Two-sided bounds on the ionization energies of cysteine

Cysteine, C₃H₇NO₂S, has the SMILES NC(CS)C(=O)O, whose order numbers its heavy atoms. The conformer taken has these (x, y, z) in Å: N1 (−0.14, −1.42, 0.27), C2 (0.35, −0.06, 0.04), C3 (−0.23, 0.90, 1.08), S4 (0.32, 0.52, 2.73), C5 (0.13, 0.50, −1.37), O6 (0.05, 1.68, −1.65), O7 (0.05, −0.48, −2.31), H on N1 (0.36, −2.08, −0.33), H on N1 (−1.12, −1.48, −0.01), H on C2 (1.44, −0.08, 0.18), H on C3 (−1.32, 0.88, 1.02), H on C3 (0.09, 1.92, 0.86), H on S4 (0.04, −0.79, 2.66), H on O7 (−0.05, −0.02, −3.17). Ĥ is the Coulomb Hamiltonian of 8 electrons (56 more are frozen) in 8 orbitals: 29a² 30a² 31a² 32a² of Hartree–Fock (RHF) in cc-pVDZ, and the span of their 4 most occupied MP2 natural virtuals. Its rounded integrals define a finite-basis problem, not the continuum one. Energies are in eV, with totals counted from E(RHF) = −719.424 Eh. The Fock levels are 29a −13.17 (54% on O6), 30a −12.20 (62% on S4), 31a −11.24 (58% on N1), 32a −9.52 (92% on S4), 33a 9.70, 34a 11.89 (58% on C5), 35a 16.50 and 36a 20.04. Percentages are uncertified weights of orbitals on atoms and, below, of vectors in excitations i → a of the RHF determinant (only the largest are listed).

ψ is the lowest of 1764 ¹A states (in C₁). Bound the vertical ionization energies I₁ ≤ I₂ ≤ …, counted within each symmetry, to ²A states of C₃H₇NO₂S⁺ in the same orbitals, with trial spaces of up to n + 1 holes and n particles (1h, 2h1p, …) and sharp floors under higher levels. Bounds are rounded outwards. Widths are taken from the printed bounds; other table entries, intermediate steps and diagnostics use unrounded values.

As exceptions, the intervals for I + ε and comparisons between bounds come from the printed numbers. In the tables, the Ritz value θ₁ is an upper bound, and so is rounded up.

A converged Temple bound fixes ψ's energy at −0.9902. Counted from there, Ritz values θ_j are upper bounds on I_j. Let W be the Gram matrix of their residuals, with W₁₁ = σ₁². Let β_m be level m + 1, rounded down after an untimed diagonalization and proved by a Cholesky factorization, so that I_(m+1) ≥ β_m. If θ_m < β_m, the eigenvalues of the m×m matrix θ_j δ_jk − W_jk/√((β_m − θ_j)(β_m − θ_k)) are lower bounds on I₁ to I_m (Lehmann; Temple for m = 1).

²A has 2352 states, beginning with 97% 32a hole, 97% 31a hole, 97% 30a hole and 95% 29a hole, and β₁ = 11.13, β₂ = 12.30 and β₃ = 12.98. The bare 32a hole has θ = 9.522 + 0.990, and 11% of its variance is from 2h1p terms; its largest part is 35% 29a² 32a → 34a². At 3h2p, θ₁ = 9.707, θ₂ = 11.160, W₁₁ = 0.7011, W₂₂ = 1.622 and |W₁₂| = 0.1034. Temple gives I₁ ≥ 9.707 − 0.7011/(11.13 − 9.707) ≈ 9.21. For m = 2 the diagonal is 9.707 − 0.7011/2.593 = 9.44 and 11.160 − 1.622/1.140 = 9.74, and the coupling 0.1034/√(2.593×1.140) = 0.0601, so I₁ ≥ 9.42 and I₂ ≥ 9.74.
space | size | ms | θ₁ | σ₁ | I₁ ≥ (m = 1) | I₁ ≥ (m = 2) | I₁ ≥ (m = 3) | I₂ without β₁ | I₃ without β₂
1h | 4 | 13 | 10.52 | 5.22 | −33.54 | −551 | – | [−4.68, 12.23] | ≤ 13.20
2h1p | 68 | 12 | 10.37 | 4.88 | −20.87 | −150 | – | [−1.94, 12.08] | ≤ 13.00
3h2p | 412 | 22 | 9.71 | 0.837 | 9.21 | 9.42 | 9.49 | [10.26, 11.17] | [11.14, 12.32]
4h3p | 1176 | 170 | 9.71 | 0.664 | 9.39 | 9.52 | 9.56 | [10.57, 11.16] | [11.60, 12.32]
5h4p | 1940 | 680 | 9.6961 | 0.0457 | 9.6946 | 9.6952 | 9.6954 | [11.1298, 11.1375] | [12.3034, 12.3061]
6h5p | 2284 | 1200 | 9.6961 | 0.0142 | 9.6959 | 9.6959 | 9.6960 | [11.1340, 11.1374] | [12.3058, 12.3061]
At 3h2p, m = 3 is 2.3 times as tight as Temple.

The best bounds, including those from β, compare with Koopmans' theorem (ε is the Fock level, as rounded) as follows, for the distinct tabulated levels enclosed to within 2 eV:
state | largest part | I | width/I | Koopmans' −ε | I + ε
1 ²A | 97% 32a hole | [9.6960, 9.6961] | 0.0010% | 9.52 | [0.1760, 0.1761]
2 ²A | 97% 31a hole | [11.1340, 11.1374] | 0.031% | 11.24 | [−0.1060, −0.1026]
3 ²A | 97% 30a hole | [12.3058, 12.3061] | 0.0024% | 12.20 | [0.1058, 0.1061]